Partition function of an Ising antiferromagnet on an antiprism over a 7-gon

Spins σ = ±1 on sites a to n have H = −ΣJσσ′ over 28 bonds.
J = −1: an, bc, bd, bn, cd, de, ef, eg, fg, gh, gi, hi, ij, ik, jk, jl, kl, km, lm, ln, mn
J = −2: ab, ac, am, ce, df, fh, hj
Bound ln Z at kT = 3.

Bounds are rounded outwards (lower ones down, upper ones up), and the gaps between them come from the printed numbers.

As a trial state, keep only the tree ab, ac, am, bd, ce, df, fh, gi, hj, ik, jl, km, ln. Correlations multiply along it, with t₁ = tanh(1/3) = 0.3215 and t₂ = tanh(2/3) = 0.5828, so the other bonds' J⟨σσ⟩ are: an via bdfhjl, t₁³t₂⁴; bc via a, −t₂²; bn via dfhjl, −t₁³t₂³; cd via ab, t₁t₂²; de via bac, −t₁t₂³; ef via cabd, t₁t₂⁴; eg via camki, −t₁³t₂³; fg via dbamki, t₁⁴t₂³; gh via ikmabdf, −t₁⁴t₂⁴; hi via fdbamk, t₁³t₂⁴; ij via kmabdfh, −t₁³t₂⁵; jk via hfdbam, t₁²t₂⁵; kl via mabdfhj, −t₁³t₂⁵; lm via jhfdba, t₁²t₂⁵; mn via abdfhjl, −t₁³t₂⁵. Gibbs–Bogoliubov adds (−t₂² + t₁t₂² − t₁t₂³ + t₁t₂⁴ − 2t₁³t₂³ + t₁⁴t₂³ + 2t₁³t₂⁴ + 2t₁²t₂⁵ − t₁⁴t₂⁴ − 3t₁³t₂⁵)/T to 14 ln 2 + 7 ln cosh(2/3) + 6 ln cosh(1/3), so ln Z ≥ 11.398. Retuning the tree's correlations gives 11.413, with ac moving most, to −0.50.

If a random tree contains each bond with probability ρ, then H is the mean of tree models with couplings J/ρ, and convexity bounds ln Z from above. With the three trees
ab, ac, am, bn, ce, de, df, fg, fh, hj, ij, kl, km
ac, am, an, bd, cd, ce, ef, eg, fh, gi, hj, jk, ln
ab, am, bc, ce, df, fh, gh, hi, hj, ik, jl, lm, mn
equally likely, ln Z ≤ 14 ln 2 + 9 ln cosh(1) + 4 ln cosh(2/3) ≤ 14.439. Weighting all spanning trees by Π|J| makes ρ = |J| times the effective resistance: it runs from about 0.35 on bc to about 0.64 on fh. The unrounded values give 14.427.

Any n sites can hold Σρ ≤ n − 1, and within that limit the best ρ evens out |J|/ρ. The densest part is the whole graph, with Σ|J| = 35 for 13 tree bonds. So ln Z ≤ 14 ln 2 + 13 ln cosh(35/39) ≤ 14.359, whatever the signs.

Splitting Z by the relative signs of some spins merges them into one, which feels the sum of their fields. Each line bounds one branch's ln Z with its own best ρ, after any constant ΣJσσ′/T among the merged spins.
a = b: field −3c − d − 2m − 2n; −2/3 + 13 ln 2 + ln cosh(1) + 11 ln cosh(10/11) ≤ 12.8081
a = −b: field −c + d − 2m; 2/3 + 13 ln 2 + 11 ln cosh(9/11) + ln cosh(2/3) ≤ 13.2172
a = b = c: field −2d − 2e − 2m − 2n; −5/3 + 12 ln 2 + 11 ln cosh(10/11) ≤ 10.6811
a = b = −c: field 2e − 2m − 2n; 1/3 + 12 ln 2 + 11 ln cosh(28/33) ≤ 12.2107
a = −b = c: field −2e − 2m; 1/3 + 12 ln 2 + 10 ln cosh(4/5) + ln cosh(2/3) ≤ 11.7662
a = −b = −c: field 2d + 2e − 2m; 1 + 12 ln 2 + 3 ln cosh(8/9) + 7 ln cosh(6/7) + ln cosh(2/3) ≤ 12.8881
a = b = c = e: field −3d − f − g − 2m − 2n; −7/3 + 11 ln 2 + 2 ln cosh(1) + 8 ln cosh(11/12) ≤ 9.1336
a = b = c = −e: field −d + f + g − 2m − 2n; −1 + 11 ln 2 + 10 ln cosh(13/15) ≤ 9.9870
a = b = −c = e: field −d − f − g − 2m − 2n; 1 + 11 ln 2 + 10 ln cosh(13/15) ≤ 11.9870
a = b = −c = −e: field d + f + g − 2m − 2n; −1/3 + 11 ln 2 + 10 ln cosh(13/15) ≤ 10.6536
a = −b = c = e: field −d − f − g − 2m; −1/3 + 11 ln 2 + 9 ln cosh(22/27) + ln cosh(2/3) ≤ 10.2047
a = −b = c = −e: field d + f + g − 2m; 1 + 11 ln 2 + 9 ln cosh(22/27) + ln cosh(2/3) ≤ 11.5380
a = −b = −c = e: field d − f − g − 2m; 5/3 + 11 ln 2 + 9 ln cosh(22/27) + ln cosh(2/3) ≤ 12.2047
a = −b = −c = −e: field 3d + f + g − 2m; 1/3 + 11 ln 2 + 2 ln cosh(1) + 7 ln cosh(6/7) + ln cosh(2/3) ≤ 11.3402
The table sums Z over these branches and those of further splits, giving each its own retuned tree for the lower bound. The spins are picked greedily for the upper bound, in an untimed search. Gaps are relative to ln Z − 14 ln 2, which by enumeration is 2.081.
spins merged | ln Z ≥ | ln Z ≤ | gap | time
ab | 11.447 | 13.727 | 110% | 0.2 s
abc | 11.458 | 13.553 | 101% | 0.3 s
abce | 11.485 | 13.381 | 91% | 0.6 s
abcef | 11.552 | 13.008 | 70% | 0.9 s
abcefh | 11.590 | 12.864 | 61% | 2 s
abcefhi | 11.649 | 12.565 | 44% | 3 s
abcefhil | 11.720 | 12.241 | 25% | 4 s

Of 14 rings of 3 bonds, all are frustrated; of 14 rings of 4 bonds, none is frustrated. Enumeration gives the levels −19 (×22), −17 (×32), −15 (×76), −13 (×318), … and ln Z = 11.785. Bethe's choice ρ = 1 gives 12.302, which the bounds already show to be too high. At other temperatures, without branching, ln Z is bounded as follows.
T | tree ≥ | exact | reweighted ≤
12 | 9.81 | 9.86 | 10.03
6 | 10.15 | 10.29 | 10.98
3/2 | 15.84 | 16.50 | 24.39
3/4 | 27.73 | 28.54 | 47.37